The one-dimensional soft-Coulomb model of [He–H–H–H–H]²⁺

Four electrons on a continuous line repel by w(r) = 1/√(r² + 1), in atomic units. Fixed nuclei of charges 2, 1, 1, 1 and 1 at x = −5.5, −1.5, 0.5, 3 and 5.5 attract each with v(x) = −2/√((x + 5.5)² + 1) − 1/√((x + 1.5)² + 1) − 1/√((x − 0.5)² + 1) − 1/√((x − 3)² + 1) − 1/√((x − 5.5)² + 1). E is the lowest singlet, and E′ the second singlet. Nuclear repulsion is not included.

Bounds, including those on v, orbital energies and Onsager's cost, are rounded outwards (lower ones down, upper ones up). Gaps and the percentage recovered come from the printed numbers.

Cutting the line at ±14 with Neumann conditions can only lower E, and v ≥ −0.493 outside. With one, two, three or four electrons out there, their repulsion dropped and the rest bounded as below, the energy is at least −5.615 − 0.493 = −6.108, −4.105 − 2 × 0.493 = −5.091, −2.172 − 3 × 0.493 = −3.651 or −4 × 0.493 = −1.972. So a lower bound for |x| < 14 holds on the whole line, up to −6.108.

At the nuclei, v(−5.5) = −2 − 1/√17 − 1/√37 − 1/√73.25 − 1/√122 = −2.614, v(−1.5) = −2/√17 − 1 − 1/√5 − 1/√21.25 − 1/√50 = −2.291, v(0.5) = −2/√37 − 1/√5 − 1 − 1/√7.25 − 1/√26 = −2.344, v(3) = −2/√73.25 − 1/√21.25 − 1/√7.25 − 1 − 1/√7.25 = −2.193 and v(5.5) = −2/√122 − 1/√50 − 1/√26 − 1/√7.25 − 1 = −1.890. Inside the cuts, orbitals 1 to 5 have energies of at least −2.172, −2.122, −1.929, −1.708, −1.496. Dropping w gives E ≥ −2 × 2.172 − 2 × 2.122 = −8.588.

Onsager: w is positive definite, so the four electrons with countercharges 1.2, 0.6, 0.7, 0.7 and 0.4 at −5.5, −1.5, 0.5, 3 and 5.5 have energy ≥ 0, self-terms included. In place of their repulsion, v becomes −0.8/√((x + 5.5)² + 1) − 0.4/√((x + 1.5)² + 1) − 0.3/√((x − 0.5)² + 1) − 0.3/√((x − 3)² + 1) − 0.6/√((x − 5.5)² + 1), at a cost of ½(4 + 1.2² + 0.6² + 0.7² + 0.7² + 0.4²)w(0) + 0.42w(2) + 0.77w(2.5) + 0.72w(4) + 0.42w(4.5) + 0.28w(5) + 0.84w(6) + 0.24w(7) + 0.84w(8.5) + 0.48w(11) ≤ 4.579. The new levels inside the cuts give E ≥ −2 × 0.806 − 2 × 0.758 − 4.579 = −7.707, recovering 47% of w's effect (about 1.87).

A preliminary trial state gives E ≤ −6.7. Bazley's inequality w ≥ P[P(w + c)⁻¹P]⁻¹P − c holds for any projection P and shift c > 0. If P keeps the orbital products with energy under the cutoff −6.7 + 6c, all others stay at or above −6.7, and a finite matrix gives the bound. Projected singly, the pairs in the orbitals (1,1,2,2), even or odd under exchange, would trade means for harmonic means:
pair | number | ⟨w⟩ | 1/⟨1/(w + 0.02)⟩ − 0.02
(1,1) even | 1 | 0.491 | 0.344
(1,2) odd | 3 | 0.356 − 0.151 ≈ 0.205 | 0.185
(1,2) even | 1 | 0.356 + 0.151 ≈ 0.507 | 0.344
(2,2) even | 1 | 0.546 | 0.330
First order is about −8.588 + 0.491 + 3 × 0.205 + 0.507 + 0.546 ≈ −6.429. The cutoff −6.58 keeps 178 singlets and gives −6.734. The best trial state's main configurations in the first eight orbitals have these uncertified weights.
orbitals | energy | in that matrix's lowest state | in the best trial state
(1,1,2,2) | −2 × 2.172 − 2 × 2.122 = −8.588 | 0.3282 | 0.3089
(1,1,2,3) | −2 × 2.172 − 2.122 − 1.929 = −8.395 | 0.2605 | 0.2842
(1,2,2,3) | −2.172 − 2 × 2.122 − 1.929 = −8.345 | 0.1373 | 0.1158
(1,1,2,4) | −2 × 2.172 − 2.122 − 1.708 = −8.174 | 0.1053 | 0.1104
(1,2,2,4) | −2.172 − 2 × 2.122 − 1.708 = −8.124 | 0.0492 | 0.0430
(1,1,2,5) | −2 × 2.172 − 2.122 − 1.496 = −7.962 | 0.0267 | 0.0312
(2,2,3,3) | −2 × 2.122 − 2 × 1.929 = −8.102 | 0.0125 | 0.0129
all others | – | 0.0803 | 0.0936

Rayleigh–Ritz with walls at ±14 gives upper bounds, and gaps are relative to w's effect, 1.87.
c | cutoff | Neumann states | lower | upper | gap | time
0.02 | −6.58 | 178 | −6.734 | −6.720 | 0.75% | 0.14 s
0.15 | −5.8 | 542 | −6.7272 | −6.7224 | 0.26% | 0.36 s
0.3 | −4.9 | 1443 | −6.7251 | −6.7230 | 0.11% | 1.7 s
So −6.7251 ≤ E ≤ −6.7230. The trial state has ⟨Σw⟩ ≈ 1.60 and largest natural occupations 1.910, 1.699, 0.307, 0.055, with 1.58, 0.60, 0.72, 0.71 and 0.39 electrons nearest to x = −5.5, −1.5, 0.5, 3 and 5.5.

The same method encloses the other state.
state | bound without w (inside the cuts) | main orbitals and weight | lower | upper | minus E
second singlet | −8.395 | (1,2,2,3), 28% | −6.6442 | −6.6425 | [0.0788, 0.0826]

Moving the five nuclei gives:
spacings | nuclear repulsion | that plus E | E′ − E
3, 1, 1.5, 1.5 | 4.5048 | [−3.6877, −3.6852] | [0.2056, 0.2136]
3.5, 1.5, 2, 2 | 3.5906 | [−3.7587, −3.7553] | [0.1173, 0.1248]
4, 2, 2.5, 2.5 | 2.97309 | [−3.7521, −3.7499] | [0.0788, 0.0826]
4.5, 2.5, 3, 3 | 2.5331 | [−3.7275, −3.7187] | [0.0662, 0.0786]
5.5, 3.5, 4, 4 | 1.9521 | [−3.660, −3.647] | [0.0751, 0.0903]
So along this path the total has a local minimum between (3, 1, 1.5, 1.5) and (4, 2, 2.5, 2.5).